Weighted cluster bounds for the Hubbard model with correlated hopping on a two-dimensional net with triangles, hexagons and five sites per cell at n = 3/2

Spin-½ electrons move on an infinite two-dimensional lattice with sites A, B, C, D and E in each cell. Each cell's bonds, with the far end's cell offset in brackets, are of four types:
  α: A–B, B–E
  β: A–C, C–E
  γ: A–E
  δ: C–D, C–D(1,0), C–D(1,1)
Coordination numbers are 3 for A, D and E, 2 for B, and 5 for C.

  H = Σ_bonds [−t T_ij + κ(X_ij + X_ji)] + Σ_sites U d_i,

with T_ij = Σ_σ (c†_iσ c_jσ + h.c.), n_i = n_i↑ + n_i↓, d_i = n_i↑ n_i↓ and X_ij = Σ_σ (c†_iσ c_jσ + h.c.) n_i,−σ. Here t = 1, κ = 0.4 and U = 4. There are n = 3/2 electrons per site, or 15/2 per cell, and e is the ground-state energy per site. How well do clusters of 2 to 8 sites bound e from below?

Bounds are rounded outwards (lower ones down, upper ones up), and levels are rounded down unless marked “about”; a tiny safety margin can shift even round values. Unless stated otherwise, gaps and percentages come from the printed numbers.

Single bonds. Sharing each site's terms equally among its bonds writes H − μ Σ n_i, with μ = 5.5, as a sum of two-site operators h.
  α, 2 per cell (1 = A, 2 = B): h = −T_12 + 0.4(X_12 + X_21) + (4/3) d_1 + 2 d_2 − (11/6) n_1 − 2.75 n_2. With N = 0 to 4 electrons the lowest levels are 0, −55/24 − (1/24)√697 ≥ −3.3917, −5.2437, −125/24 − 0.025√89 ≥ −5.4442 and −35/6.
  β, 2 per cell (1 = A, 2 = C): h = −T_12 + 0.4(X_12 + X_21) + (4/3) d_1 + 0.8 d_2 − (11/6) n_1 − 1.1 n_2. The levels are 0, −22/15 − (1/30)√1021 ≥ −2.5318, −3.7487, −10/3 − 0.1√5 ≥ −3.5570 and −56/15.
  γ, 1 per cell (1 = A, 2 = E): h = −T_12 + 0.4(X_12 + X_21) + (4/3)(d_1 + d_2) − (11/6)(n_1 + n_2). The levels are 0, −17/6, −3 − (2/15)√106 ≥ −4.3728, −131/30 and −14/3.
  δ, 3 per cell (1 = C, 2 = D): h = −T_12 + 0.4(X_12 + X_21) + 0.8 d_1 + (4/3) d_2 − 1.1 n_1 − (11/6) n_2. The levels are 0, −22/15 − (1/30)√1021 ≥ −2.5318, −3.7487, −10/3 − 0.1√5 ≥ −3.5570 and −56/15.
A cell has ⟨Σ n_i⟩ = 7.5, so e ≥ [2 × (−5.8334) + 2 × (−3.7487) − 4.6667 + 3 × (−3.7487) + 5.5 × 7.5]/5 = 1.2346.

Upper bounds come from trial states. Uncorrelated sites, filled at random so as to minimize just the on-site terms, have energy 2. A Hartree–Fock state (local spins up to 0.27, a net spin of 0.02 per site) gives e ≤ 1.8145. Separate strips holding 15/16 of the bonds, in matrix-product states of bond dimension 120, give e ≤ 1.7778. A gap is the distance from a lower bound to 1.7778, relative to the energy 2 − 1.7778 = 0.2222 gained over the uncorrelated sites.

Anderson's clusters. Averaging a ground state over the lattice's symmetries keeps its energy and gives equivalent terms equal means. The equivalent sites are A ~ E. So if a cluster operator h has the same total coefficient, for each type of term, as one cell of H − μ Σ n_i, then 5e − 7.5μ = ⟨h⟩, which is at least the lowest level λ of h over all sectors of particle number and Sᶻ. Each bound has its own best μ, and a cluster's means refer to a mixture of the lowest states of h with the right density. Several clusters (I, II, …) may share h, and then their λ add. In equal sharing, each of them counts once for every symmetric copy that it has per cell. The table gives the lower bound on e when each total is shared equally, and when the shares are optimized. Sites are named by position, so B10 is site B of cell (1,0).
row | sites | shape | bonds | largest sector | equal weights | optimized | gap | seconds
(a) | A00 B00 E00; A00 C00 D00 | triangle; path | 2α 1γ; 1β 1δ | 9 | 1.3588 | 1.4636 | 141% | 0.1
(b) | A00 B00 C00 E00; A00 C00 D00 E00 | two triangles; triangle, one dangling site | 2α 2β 1γ; 2β 1γ 1δ | 36 | 1.4167 | 1.5153 | 118% | 0.2
(c) | A00 B00 C00 E00; C00 C01 C11 D11 | two triangles; star | 2α 2β 1γ; 3δ | 36 | 1.6108 | 1.6373 | 63% | 0.1
(d) | A00 B00 C00 D00 E00 | two triangles, one dangling site | 2α 2β 1γ 1δ | 100 | 1.5254 | 1.5254 | 114% | <0.1
(e) | A00 B00 C00 D00 E00 D10 | two triangles, two dangling sites | 2α 2β 1γ 2δ | 400 | 1.6693 | 1.6693 | 49% | 0.2
(f) | A00 B00 C00 D00 E00 D10 D11 | two triangles, three dangling sites | 2α 2β 1γ 3δ | 1225 | 1.7232 | 1.7232 | 25% | 0.4
(g) | A00 B00 C00 E00 A01 C01 E01 D11 | three triangles | 2α 4β 2γ 2δ | 4900 | 1.6297 | 1.6426 | 61% | 5
(h) | A00 B00 C00 D00 E00 C01 D10 D11 | two triangles, four dangling sites | 2α 2β 1γ 4δ | 4900 | 1.6667 | 1.7338 | 20% | 5
With equal weights (d), (g) and (h) each lose to some smaller cluster. At equal size, optimized (h) beats (g) despite having fewer bonds.

Number the sites as listed, from 1. Row (a) has bonds α 12 23, γ 13 in I and β 12, δ 23 in II. Its optimized weights, at μ = 4.26, round to
  h on I = −2(T_12 + T_23)/2 − T_13 + 0.8(X_12 + X_32)/2 + 0.8(X_21 + X_23)/2 + 0.8(X_13 + X_31)/2 + 5.4(d_1 + d_3)/2 + 4 d_2 − 5.87(n_1 + n_3)/2 − 4.26 n_2.
  h on II = −2 T_12 − 3 T_23 + 0.8 X_12 + 0.8 X_21 + 1.2 X_23 + 1.2 X_32 + 2.6 d_1 + 4 d_2 + 4 d_3 − 2.65 n_1 − 4.26 n_2 − 4.26 n_3.
With 0, 1, 2, … electrons the lowest levels are about 0.00, −5.52, −9.37, −10.77, −10.855, −10.825, −10.860 on I; 0.00, −7.68, −12.09, −13.771, −13.774, −12.24, −11.74 on II. The proved minima give e ≥ [−10.8601 − 13.7737 + 4.26 × 7.5]/5 ≥ 1.4632. A separate certificate, not shown, has less rounded coefficients, and its own minima over all particle numbers give 1.4636.

Row (c) has bonds α 12 24, β 13 34, γ 14 in I and δ 14 24 34 in II. Its optimized weights, at μ = 4.52, round to
  h on I = −2(T_12 + T_24)/2 − 2(T_13 + T_34)/2 − T_14 + 0.8(X_12 + X_42)/2 + 0.8(X_21 + X_24)/2 + 0.8(X_13 + X_43)/2 + 0.8(X_31 + X_34)/2 + 0.8(X_14 + X_41)/2 + 8(d_1 + d_4)/2 + 4 d_2 + 2.07 d_3 − 9.04(n_1 + n_4)/2 − 4.52 n_2 − 2.29 n_3.
  h on II = −3(T_14 + T_24 + T_34)/3 + 1.2(X_14 + X_24 + X_34)/3 + 1.2(X_41 + X_42 + X_43)/3 + 1.93(d_1 + d_2 + d_3)/3 + 4 d_4 − 2.23(n_1 + n_2 + n_3)/3 − 4.52 n_4.
The levels are about 0.00, −6.83, −12.15, −15.14, −16.89, −17.29, −17.624, −17.57, −17.630 on I; 0.00, −5.19, −7.12, −7.65, −8.088, −8.083, −8.089, −7.67, −7.57 on II. The proved minima give e ≥ [−17.6301 − 8.0894 + 4.52 × 7.5]/5 = 1.6361. A separate certificate with less rounded coefficients gives 1.6373.

Row (h) has bonds α 12 25, β 13 35, γ 15, δ 34 37 38 68. In its certificate, at μ = 4.2, h is the sum over rows of the coefficient times the average of the operators.
operators | equal share | mean at equal shares (uncertified) | optimized coefficient, rounded
T_ij on δ bonds, total −3:
  T_34, T_37 | 1/2 | 0.89 | −1.37
  T_38 | 1/4 | 0.67 | −1.17
  T_68 | 1/4 | 1.43 | −0.46
d_i on C, total 4:
  d_3 | 1/2 | 0.16 | 4.01
  d_6 | 1/2 | 0.19 | −0.01
d_i on D, total 4:
  d_4, d_7 | 2/3 | 0.74 | 0.7
  d_8 | 1/3 | 0.09 | 3.3
X_ij on δ bonds with i on C, total 1.2:
  X_34, X_37 | 1/2 | 0.44 | 0.86
  X_38 | 1/4 | 0.33 | 0.38
  X_68 | 1/4 | 0.92 | −0.04
X_ij on δ bonds with i on D, total 1.2:
  X_43, X_73 | 1/2 | 0.76 | 0.15
  X_83 | 1/4 | 0.29 | 0.59
  X_86 | 1/4 | 0.59 | 0.46
n_i on C, total −4.2:
  n_3 | 1/2 | 0.99 | −4.18
  n_6 | 1/2 | 1.14 | −0.02
n_i on D, total −4.2:
  n_4, n_7 | 2/3 | 1.73 | −0.69
  n_8 | 1/3 | 0.94 | −3.51
The terms that leave no choice add −2(T_12 + T_25)/2 − 2(T_13 + T_35)/2 − T_15 + 8(d_1 + d_5)/2 + 4 d_2 + 0.8(X_12 + X_52)/2 + 0.8(X_21 + X_25)/2 + 0.8(X_13 + X_53)/2 + 0.8(X_31 + X_35)/2 + 0.8(X_15 + X_51)/2 − 8.4(n_1 + n_5)/2 − 4.2 n_2.
The levels are about 0.00, −6.88, −12.54, −16.62, −19.73, −21.73, −22.29, −22.58, −22.72, −22.818, −22.833, −22.832, −22.831, −22.828, −22.820, −22.29, −22.00. The proved minimum gives e ≥ [−22.8330 + 4.2 × 7.5]/5 = 1.7334. A separate certificate with less rounded coefficients gives 1.7338. Equal weights let ⟨n_4⟩ exceed ⟨n_8⟩ by 0.79, and the optimum brings both to about 1.45.

Reweighting (h) gains 0.0671, or 60% of its gap at equal weights. By the unrounded bounds of separate runs, reweighting only X_ij gives 39% of that gain, only n_i gives 31%, only T_ij gives 25% and only d_i gives 22%. Reweighting all but X_ij gives 80%, all but n_i gives 47%, all but T_ij gives 84% and all but d_i gives 50%.

The gap 0.0440 of (h) splits among the terms of H by the difference of their uncertified means:
term | coefficient per site | mean in the bound | in the best trial state | part of the gap
T_ij on α bonds | −0.4 | 0.63370 | 0.43175 | 0.0808
T_ij on β bonds | −0.4 | 0.58451 | 0.72607 | −0.0566
T_ij on γ bonds | −0.2 | −0.46786 | 0.02352 | −0.0983
T_ij on δ bonds | −0.6 | 0.88196 | 0.59106 | 0.1745
d_i on A and E | 1.6 | 0.74240 | 0.52187 | −0.3528
d_i on B | 0.8 | 0.42504 | 0.76701 | 0.2736
d_i on C | 0.8 | 0.23975 | 0.25861 | 0.0151
d_i on D | 0.8 | 0.48898 | 0.54929 | 0.0482
X_ij on α bonds with i on A and E | 0.16 | 0.59658 | 0.36908 | −0.0364
X_ij on α bonds with i on B | 0.16 | 0.58951 | 0.39590 | −0.0310
X_ij on β bonds with i on A and E | 0.16 | 0.52105 | 0.60010 | 0.0126
X_ij on β bonds with i on C | 0.16 | 0.35456 | 0.46783 | 0.0181
X_ij on γ bonds | 0.16 | −0.44687 | 0.04510 | 0.0787
X_ij on δ bonds with i on C | 0.24 | 0.55024 | 0.37396 | −0.0423
X_ij on δ bonds with i on D | 0.24 | 0.64794 | 0.47950 | −0.0404
These approximate parts add up to 0.0438.

Result: 1.7338 ≤ e ≤ 1.7778, a gap of 20%. The lower bound comes from the separate certificate for row (h). The best mean-field energy found, 1.8145, is too high by 0.0367 to 0.0807.